Handy–Bessis bounds for a superconducting island with Josephson energy −25 cos φ − 5 cos 2φ + 0.8 cos 3φ

A superconducting island has H = 4n² + V in units of its charging energy e²/2C, with V = −25 cos φ − 5 cos 2φ + 0.8 cos 3φ. The phase φ has period 2π, and n = −i d/dφ counts Cooper pairs, with no cut-off. V has a local minimum of −29.2 at φ = 0; a local minimum of 19.2 at φ = π; local maxima of 19.3 at φ ≈ ±2.80. Bound the lowest level, E₀.

Bounds, including derived ones, are rounded outwards (lower ones down, upper ones up). Widths come from the printed numbers.

The lowest state has no node, so cₜ = ∫ψ cos tφ dφ are the moments of a positive measure. For a test function h, (H − E)h = R with
  R = −4h″ + (−25 cos φ − 5 cos 2φ + 0.8 cos 3φ − E)h.
At E = E₀, ∫Rψ dφ = 0. Taking h = cos tφ gives
  0.4cₜ₊₃ − 2.5cₜ₊₂ − 12.5cₜ₊₁ + [4t² − E]cₜ − 12.5cₜ₋₁ − 2.5cₜ₋₂ + 0.4cₜ₋₃ = 0
With c₀ = 1, in terms of E, c₁ and c₂,
  c₃ = 1.25E + 31.25c₁ + 6.25c₂
  c₄ = (500 + 125E + 3065c₁ + 40Ec₁ + 1109c₂)/16
  c₅ = (12900 + 5625E + 141061c₁ + 1000Ec₁ + 37665c₂ + 160Ec₂)/64
  c₆ = (572244 + 174325E + 800E² + 4340625c₁ + 65000Ec₁ + 1360125c₂ + 8000Ec₂)/256
  c₇ = (15636100 + 6010625E + 40000E² + 148659501c₁ + 2205800Ec₁ + 6400E²c₁ + 41685865c₂ + 457440Ec₂)/1024

Their Toeplitz matrix must be positive. Where that fails, some h has R > 0, which the integral above forbids at E₀. At E = −22,
  h = 5 + 3 cos φ + 2 cos 2φ + cos 3φ
  h″ = −3 cos φ − 8 cos 2φ − 9 cos 3φ
  R = 67.9 − 81.2 cos φ + 2.2 cos 2φ + 29.5 cos 3φ − 16.3 cos 4φ − 1.7 cos 5φ + 0.4 cos 6φ
R is positive, with minimum 0.80 at φ = 0. As h > 0 too, the local energy E + R/h exceeds E, and E₀ > −22 (Barta).
At E = −20.865,
  h = 99.6 + 145 cos φ + 70 cos 2φ + 22 cos 3φ + 4 cos 4φ + cos 5φ
  h″ = −145 cos φ − 280 cos 2φ − 198 cos 3φ − 64 cos 4φ − 25 cos 5φ
  R = 99.454 − 147.475 cos φ + 43.45 cos 2φ + 40.71 cos 3φ − 65.04 cos 4φ + 43.865 cos 5φ − 13.7 cos 6φ − 0.9 cos 7φ + 0.4 cos 8φ
R is positive, with minimum 0.17 at φ ≈ ±0.791. Also h > 0, so E₀ > −20.865.
At E = −20,
  h = 0.1 − 6 cos φ − cos 3φ
  h″ = 6 cos φ + 9 cos 3φ
  R = 76.6 − 129 cos φ + 84.6 cos 2φ − 40.92 cos 3φ + 10.1 cos 4φ + 2.5 cos 5φ − 0.4 cos 6φ
R is positive, with minimum 0.37 at φ ≈ ±0.532. Here h changes sign at φ ≈ ±1.54. Kept only where h < 0, so that hR < 0, the test function is a trial state of energy below E, so E₀ < −20.
At E = −20.825,
  h = −95.2 − 154 cos φ − 68 cos 2φ − 23 cos 3φ − 4 cos 4φ − cos 5φ
  h″ = 154 cos φ + 272 cos 2φ + 207 cos 3φ + 64 cos 4φ + 25 cos 5φ
  R = 103.26 − 179.35 cos φ + 132.4 cos 2φ − 95.635 cos 3φ + 69.1 cos 4φ − 40.525 cos 5φ + 13.3 cos 6φ + 0.9 cos 7φ − 0.4 cos 8φ
R is positive, with minimum 0.24 at φ ≈ ±0.411. Here h changes sign at φ ≈ ±2.32, so E₀ < −20.825.
The table has the best bounds found as more moments are used, each with an exactly checked h. Diagonalization guides the search for E. The interval's width is relative to the first excitation energy, E₁ − E₀ ≈ 15.8.

moments up to | largest parity block | E₀ | width | seconds
harmonic 4 | 3 | [−27.4, 5.1] | 2.1 | 0.04
harmonic 6 | 4 | [−21.7, −20.1] | 0.10 | 0.04
harmonic 8 | 5 | [−20.859, −20.830] | 0.0018 | 0.04
harmonic 10 | 6 | [−20.84312, −20.84285] | 1.7×10⁻⁵ | 0.05
harmonic 12 | 7 | [−20.8429934, −20.8429871] | 4.0×10⁻⁷ | 0.06
harmonic 14 | 8 | [−20.8429903, −20.8429902] | 6.3×10⁻⁹ | 0.07

E₀ is concave in the coefficient of cos φ in V, with slope ⟨cos φ⟩. The same method gives E₀ ≥ −22.610095 at −27 and E₀ ≥ −19.082812 at −23. The chords to E₀ ≤ −20.8429902 at −25 put ⟨cos φ⟩ in [0.8800, 0.8836], and diagonalization gives 0.8819.

Let E* be the lowest level for V = −12.5 cos φ − 5 cos 2φ + 0.8 cos 3φ. With test functions h,
  R = −4h″ + (−12.5 cos φ − 5 cos 2φ + 0.8 cos 3φ − E)h
  0.4cₜ₊₃ − 2.5cₜ₊₂ − 6.25cₜ₊₁ + [4t² − E]cₜ − 6.25cₜ₋₁ − 2.5cₜ₋₂ + 0.4cₜ₋₃ = 0
  c₃ = 1.25E + 15.625c₁ + 6.25c₂
  c₄ = (500 + 250E + 3005c₁ + 80Ec₁ + 1718c₂)/32
  c₅ = (13300 + 8750E + 108247c₁ + 2000Ec₁ + 50330c₂ + 320Ec₂)/128
At E = −10.6,
  h = 7.2 + 7 cos φ + 3 cos 2φ + cos 3φ
  h″ = −7 cos φ − 12 cos 2φ − 9 cos 3φ
  R = 25.47 − 25.35 cos φ − 3.4 cos 2φ + 16.11 cos 3φ − 10.95 cos 4φ − 1.3 cos 5φ + 0.4 cos 6φ
R is positive, with minimum 0.98 at φ = 0. Also h > 0, so E* > −10.6.
At E = −9.4,
  h = −3.4 − 8 cos φ − 2 cos 2φ − cos 3φ
  h″ = 8 cos φ + 8 cos 2φ + 9 cos 3φ
  R = 22.64 − 30.5 cos φ + 19.25 cos 2φ − 15.62 cos 3φ + 8.05 cos 4φ + 1.7 cos 5φ − 0.4 cos 6φ
R is positive, with minimum 0.68 at φ ≈ ±0.566. Here h changes sign at φ ≈ ±1.92, so E* < −9.4.
Moments up to harmonic 14 put E* in [−9.9913507, −9.9913506], and E* − E₀ in [10.8516395, 10.8516397].